The fourth [3,1]Pᵉ level of four electrons on a many-valley donor of charge 10, by projecting the repulsion

In an isotropic effective-mass model, four electrons with spin and valley labels are bound to a fixed charge Z = 10. In the continuum and in effective hartree, H = Σᵢ(pᵢ²/2 − 10/rᵢ) + Σᵢ<ⱼ 1/rᵢⱼ. The sector [3,1]Pᵉ has an orbital function of Young symmetry [3,1] (three electrons can share an orbital, but not four), L = 1 and even parity, with multiplets at E₁ ≤ E₂ ≤ …. Enclose E₄.

Bounds and ranges are rounded outwards (lower ends down, upper ends up), with the blocks' levels rounded down. The shares kept and each step's gap come from the printed numbers.

Without repulsion the orbitals lie at −50/n², and [3,1]Pᵉ begins with 1s²2p² at −125; 1s²2p3p (two levels) at −118.056; 1s²2p4p (two levels) at −115.625. So E₄ ≥ −115.625. As Z → ∞ the fourth level becomes 1s²2p4p. The hydrogenic Slater integrals of 1s²2p4p, in units of Z, are F⁰ = 5/8 for 1s²; F⁰ = 59/243, G¹ = 112/2187 for 1s2p; F⁰ = 120149/1953125, G¹ = 270144/48828125 for 1s4p; F⁰ = 1457/26244, F² = 65/6561, G⁰ = 560/177147, G² = 2128/531441 for 2p4p.

For a projector P on pair functions, Cauchy–Schwarz gives 1/r₁₂ ≥ P(P r₁₂ P)⁻¹P (Bazley). With a single function this replaces ⟨1/r₁₂⟩ by 1/⟨r₁₂⟩. At Z = 10 the six pairs of 1s²2p4p [3,1]Pᵉ are:
pair | number | ⟨1/r₁₂⟩ | ⟨r₁₂⟩ | share kept
1s² [2]S | 1 | F⁰ = 6.250 | 0.2188 | 73%
1s2p [1,1]P° | 1.4902 | F⁰ − G¹/3 = 2.257 | 0.5381 | 82%
1s2p [2]P° | 0.5098 | F⁰ + G¹/3 = 2.599 | 0.5108 | 75%
1s4p [1,1]P° | 0.2504 | F⁰ − G¹/3 = 0.5967 | 2.307 | 73%
1s4p [2]P° | 1.7496 | F⁰ + G¹/3 = 0.6336 | 2.305 | 68%
2p4p [1,1]Pᵉ | 0.2594 | F⁰ − F²/5 + G⁰ − G²/5 = 0.5590 | 2.363 | 76%
2p4p [2]Pᵉ | 0.7406 | F⁰ − F²/5 − G⁰ + G²/5 = 0.5118 | 2.370 | 82%
Summed over pairs, that keeps 9.63 of a repulsion of 12.7.

Let P cover all pairs from 1s, 2p–4p, so that an electron outside this set feels no repulsion. Lower all omitted orbitals of each l to the first of them, written for instance ≥3d (Fox). This comparison Hamiltonian splits into blocks. The inner block, with all four in the set, has 72 states, starting at −111.040, −107.063, −106.844 and −105.589. The others have infinitely degenerate levels. Here are the lowest few, one for each symmetry of the core, which is named by its largest component:
1s² [2]S + ≥3d, ≥3d: −95.400 − 50/9 − 50/9 ≥ −106.512
1s²2p [2,1]P° + ≥5p: −103.996 − 50/25 ≥ −105.996
1s²2p [3]P° + ≥5p: −103.821 − 50/25 ≥ −105.821
The first undercuts −105.589, so E₄ ≥ −106.512.

Next we add hydrogenic shells or compact orbitals r^(l+j) exp(−20r), j = 0, 1, …, whose one-electron levels are also replaced by lower bounds. Compact (1,1) means one s and one p in all. At each step E₄ lies above the lesser of the two block columns, and below full CI in the same orbitals, all verified in interval arithmetic. Gaps are relative to 11.967, the best CI energy's rise above −115.625, and times leave out the integrals and the other moves.
step | added | states | inner block's fourth level | lowest other block | CI | gap | seconds | other moves tried, and their gaps
1 | 1s, 2p–4p | 72 | −105.589 | [2]S + ≥3d, ≥3d at −106.512 | −102.484 | 34% | 0.2 | –
2 | 5p, 3d | 348 | −105.640 | [2,1]P° + ≥6p at −105.362 | −103.396 | 19% | 0.6 | compact (1,1): 24%
3 | compact (1,1) | 847 | −104.521 | [2,1]P° + ≥6p at −104.247 | −103.475 | 8.7% | 0.4 | 6p: 19%
4 | compact (2,2,1) | 2726 | −104.133 | [2,1]P° + ≥6p at −103.870 | −103.572 | 4.7% | 1.2 | 6p: 8.6%
5 | compact (3,3,2,1) | 9111 | −103.966 | [2,1]P° + ≥6p at −103.716 | −103.622 | 2.9% | 3.4 | 6p: 4.5%; 4d: 4.6%
6 | compact (5,4,3,2) | 25930 | −103.884 | [2,1]P° + ≥6p at −103.643 | −103.649 | 2.0% | 7.6 | 6p: 2.7%; 4d: 2.8%
7 | 6p | 32627 | −103.876 | [2,1]P° + ≥7p at −103.273 | −103.654 | 1.9% | 9.6 | 4d: 1.9%
8 | 7p | 40627 | −103.871 | [2,1]P° + ≥8p at −103.033 | −103.658 | 1.8% | 10 | 4d: 1.8%
Step 2 moves the limiting block's ≥3d to ≥4d for two electrons, worth 50(1/9 − 1/16 + 1/9 − 1/16) = 4.86, and the bound, now set by the inner block, gains 0.872. Thus −103.871 ≤ E₄ ≤ −103.658, from step 8.

These diagnostics are uncertified, and use unrounded values. The last CI state's repulsion of 11.1 comes mainly from the pair symmetries below. The fourth column is the share that the projection misses in each step's own CI state. The last is how far the fourth inner level, whichever state that then is, falls if this symmetry's repulsion is dropped.
symmetry | pairs | repulsion | missed at steps 1–8 | fall
[2]S | 1.00 | 5.92 | 26%, 26%, 6.5%, 3.2%, 2.3%, 1.8%, 1.8%, 1.8% | 5.97
[1,1]P° | 1.74 | 2.95 | 17%, 8.9%, 5.6%, 2.6%, 1.1%, 0.45%, 0.44%, 0.44% | 2.52
[2]P° | 2.25 | 1.89 | 23%, 12%, 7.0%, 3.2%, 1.5%, 1.0%, 1.0%, 0.98% | 4.02
[2]Pᵉ | 0.75 | 0.271 | 16%, 1.9%, 1.9%, 1.7%, 1.5%, 1.3%, 1.3%, 1.2% | 0.357
[1,1]Pᵉ | 0.26 | 0.105 | 13%, 4.0%, 3.6%, 3.0%, 2.3%, 1.7%, 1.5%, 1.5% | 0.275
In all 0.14 is missed, 75% of it in [2]S pairs, against a last gap of 0.213. Traces aside, the CI state (in brackets, the inner block's) has 2.000 (2.000) s and 2.000 (2.000) p electrons, and in unscreened orbitals it includes 44% (34%) 1s²2p5p, 42% (52%) 1s²2p4p, 7.6% (7.5%) 1s²2p3p and 1.8% (1.2%) 1s²3p5p.

A core with L = 0 and even parity can't couple with a free electron to Pᵉ. The [3,1]Pᵉ continuum starts at the lowest [2,1]P° level of three electrons, which a separate calculation puts in [−102.11, −102.10]. So E₄ is bound by 1.54 to 1.78. Step 8's other eigenvalues put E₁ in [−108.871, −108.580], E₂ in [−105.185, −104.952] and E₃ in [−104.901, −104.639]. With the inner block's next level in place of its fourth, the lower bound on E₅ first clears −103.658 at step 6, with −103.643, and reaches −103.607 at step 8, which proves E₅ − E₄ ≥ 0.051.

Beyond first order, Δ = E₄ + (37/32)Z² − 1.27206Z lies in [−0.967, −0.753]. Projection and CI at other charges give:
Z = 6 (1s, 2p–7p, 3d + 14 compact): E₄ in [−34.870, −34.775], Δ in [−0.878, −0.782]
Z = 18 (1s, 2p–8p + 14 compact): E₄ in [−352.905, −352.437], Δ in [−1.178, −0.709]